Choosing moments to bound the energy of the anion of styrene in the Pariser–Parr–Pople model

The neutral parent is C₈H₈, with the SMILES C=Cc1ccccc1. Its eight carbons, numbered in that order, have one π orbital each, and the eight bonds are 1–2–…–8 and 3–8. The Hamiltonian is H = −Σ tᵢⱼhᵢⱼ + U Σ nᵢ↑nᵢ↓ + Σ Vᵢⱼ(nᵢ − 1)(nⱼ − 1), where hᵢⱼ = Σσ (c†ᵢσ cⱼσ + h.c.) hops along a bond. The hopping tᵢⱼ is 2.6 eV on 1–2, 2.2 eV on 2–3, and 2.4 eV on the other bonds, with U = 11.13 eV. The geometry is idealized as flat, with bonds of 1.4 Å, regular rings, radial bonds from the rings and 120° angles in the chains; 1–2–3–8 is trans. The last sum has each pair of atoms once. At r Å apart, Vᵢⱼ is the Mataga–Nishimoto form U/(1 + Ur/14.4) rounded to 0.01 eV, which at the shortest distances gives 5.35 eV at 1.40 Å, 3.87 eV at 2.425 Å and 3.52 eV at 2.80 Å.

E₀ is the lowest energy of this finite lattice model with nine π electrons. Which of 10 families of constraints raise a lower bound on it most cheaply?

Bounds are rounded outwards (lower ones down, upper ones up), and in the table of candidates, shares between 1.5% and 2% are rounded down. Unless stated otherwise, gaps and percentages come from the printed numbers.

The Hückel levels are ±5.083, ±3.401, ±2.400 and ±1.733 eV, so nine free electrons leave an open shell, with one in the orbital at 1.733 eV, at a total of −23.50 eV. With the interaction, the best determinant found gives E₀ ≤ −3.988 eV, and a Lanczos vector of spin 1/2 over 3920 determinants gives E₀ ≤ −5.561 eV. Their difference, 1.573 eV, serves as the correlation energy.

A ground state chosen with total Sᶻ = ½ makes the matrix ⟨A†B⟩ positive semidefinite for A, B in any list of operators, and has ⟨A†(Σnᵢ − 9)⟩ = ⟨A†(Sᶻ − ½)⟩ = 0, so the least ⟨H⟩ under these conditions is a lower bound. The first list has 1, cᵢσ, nᵢ, nᵢ↑nᵢ↓, cᵢ↑cᵢ↓, the spins Sᵢ and their adjoints. There are 388 unknown moments, and the bound is −13.352 eV. No state has the optimal moments found. They make atom 5 empty, single and double with probabilities p₀ = 0.000, p₁ = 0.922 and p₂ = 0.078, for which Cauchy–Schwarz limits √(⟨h₄₅⟩² + ⟨h₅₆⟩²) to √(8p₁)(√p₀ + √p₂) = 0.76, yet they have √(1.447² + 1.171²) = 1.86.

At atom 3 the equations of motion are
  [c₃↑, H] = −2.2c₂↑ − 2.4c₄↑ − 2.4c₈↑ + 11.13n₃↓c₃↑ + φc₃↑,
  [n₃↓c₃↑, H] = 11.13n₃↓c₃↑ + φn₃↓c₃↑ − 2.2(n₃↓c₂↑ − S⁻₃c₂↓ + c†₂↓c₃↑c₃↓) − 2.4(n₃↓c₄↑ − S⁻₃c₄↓ + c†₄↓c₃↑c₃↓) − 2.4(n₃↓c₈↑ − S⁻₃c₈↓ + c†₈↓c₃↑c₃↓),
where φ = 5.35(n₂ − 1) + 5.35(n₄ − 1) + 5.35(n₈ − 1) + 3.87(n₁ − 1) + … is the potential of the other atoms.
They suggest some of these 10 candidates, each taken together with adjoints, spin-rotated images and i ↔ j:
- Hubbard operators: nᵢ↓cᵢ↑ on the 8 atoms
- bond hops: c†ᵢσ cⱼσ′ on the 8 bonds
- bond pairs: cᵢσ cⱼσ′ on the 8 bonds
- spin-dressed electrons: Sᶻᵢcⱼ↑ + S⁻ᵢcⱼ↓ on the 8 bonds
- charge-dressed electrons: nᵢcⱼ↑ on the 8 bonds
- pair-dressed holes: c†ⱼ↓cᵢ↑cᵢ↓ on the 8 bonds
- spin twists: Sᵢ×Sⱼ on the 8 bonds
- spin-dressed Hubbard operators: Sᶻᵢ(nⱼ↓ − ½)cⱼ↑ + S⁻ᵢ(nⱼ↑ − ½)cⱼ↓ on the 8 bonds
- distant charge dressings: nᵢcₖ↑ on the 9 pairs i, k two bonds apart
- three-site density matrices: ρ ⪰ 0 on the 9 connected triples

Each round tries every candidate left. The table gives the share of the remaining gap that it closes, and in brackets the moments that it adds. Of those that close at least 2% and a third of the round's largest share, the best per added moment is kept. A row ends when its family is kept, and too large means over 3500 moments. Nothing tried in round 5 reaches 2%, so we stop there. Figures for sets whose bounds aren't printed use unrounded values.

candidate | round 1 | round 2 | round 3 | round 4 | round 5
Hubbard operators | 61% (168)
bond hops | 78% (716) | 51% (684) | 20% (630) | 24% (549)
bond pairs | 41% (296) | 10% (264) | 6% (246) | 0% (219) | 1.5% (210)
spin-dressed electrons | 0.1% (473) | 23% (617) | 38% (957)
charge-dressed electrons | 35% (446) | 48% (590)
pair-dressed holes | 35% (412) | 7% (572) | 26% (894) | 25% (1216) | too large
spin twists | 0% (113) | 0% (113) | 0% (113) | 0.1% (104) | 1.5% (274)
spin-dressed Hubbard operators | <0.1% (518) | 6% (617) | 16% (1047) | 12% (1234) | too large
distant charge dressings | 3% (522) | 22% (648) | 24% (934) | 41% (1277) | too large
three-site density matrices | 72% (1587) | 55% (1485) | 34% (1287) | 26% (1026) | too large

round | added | moments | largest block | seconds for the kept set | E₀ ≥ | gap/correlation energy
1 | Hubbard operators | 556 | 23 | 0.4 | −8.576 | 192%
2 | charge-dressed electrons | 1146 | 32 | 1.3 | −7.140 | 100%
3 | spin-dressed electrons | 2103 | 48 | 7.9 | −6.541 | 62%
4 | bond hops | 2652 | 55 | 12 | −6.305 | 47%

The spin-dressed electrons work together with the Hubbard operators: they raise the bound by 0.007 eV in round 1, but by 0.693 eV in round 2. Once the charge-dressed electrons are in, the gain from bond hops falls from 1.525 eV to 0.312 eV. Leaving one family out of the final set multiplies its gap by 1.70 (Hubbard operators), 1.43 (charge-dressed electrons), 1.70 (spin-dressed electrons) and 1.32 (bond hops).

Here are some uncertified moments of the optima found, beside the trial state's. Spin correlations are left out where the energy needn't fix them yet.

moment | round 1 | round 2 | round 4 | trial state
⟨n₁⟩ | 1.180 | 1.157 | 1.156 | 1.198
⟨n₂⟩ | 1.142 | 1.118 | 1.096 | 1.122
⟨n₃⟩ | 1.082 | 1.099 | 1.126 | 1.149
⟨n₄⟩ | 1.108 | 1.120 | 1.115 | 1.091
⟨n₅⟩ | 1.117 | 1.122 | 1.114 | 1.077
⟨n₁↑n₁↓⟩ | 0.220 | 0.213 | 0.219 | 0.253
⟨n₂↑n₂↓⟩ | 0.235 | 0.230 | 0.224 | 0.250
⟨n₃↑n₃↓⟩ | 0.216 | 0.221 | 0.247 | 0.276
⟨n₄↑n₄↓⟩ | 0.201 | 0.201 | 0.211 | 0.219
⟨n₅↑n₅↓⟩ | 0.212 | 0.213 | 0.217 | 0.214
⟨h₁₂⟩ | 1.398 | 1.382 | 1.415 | 1.394
⟨h₂₃⟩ | 0.918 | 0.953 | 0.952 | 0.984
⟨h₃₄⟩ | 1.056 | 1.002 | 0.973 | 0.906
⟨h₃₈⟩ | 1.040 | 1.005 | 0.970 | 0.900
⟨h₄₅⟩ | 1.203 | 1.177 | 1.201 | 1.368
⟨S₁·S₂⟩ | – | – | −0.345 | −0.314
⟨S₂·S₃⟩ | – | – | −0.144 | −0.132
⟨S₃·S₄⟩ | – | – | −0.166 | −0.107
⟨S₃·S₈⟩ | – | – | −0.164 | −0.105

The mean occupations per one-electron orbital, each rounded on its own, are:

level | round 1 | round 2 | round 4 | trial state
−5.083 | 1.997 | 1.978 | 1.963 | 1.955
−3.401 | 1.963 | 1.962 | 1.945 | 1.944
−2.400 | 1.925 | 1.916 | 1.903 | 1.907
−1.733 | 1.879 | 1.839 | 1.864 | 1.916
1.733 | 0.727 | 0.712 | 0.802 | 0.998
2.400 | 0.357 | 0.396 | 0.347 | 0.112
3.401 | 0.118 | 0.148 | 0.121 | 0.108
5.083 | 0.035 | 0.050 | 0.055 | 0.060

With the multipliers checked in interval arithmetic, the families kept give −6.305 ≤ E₀ ≤ −5.561 eV.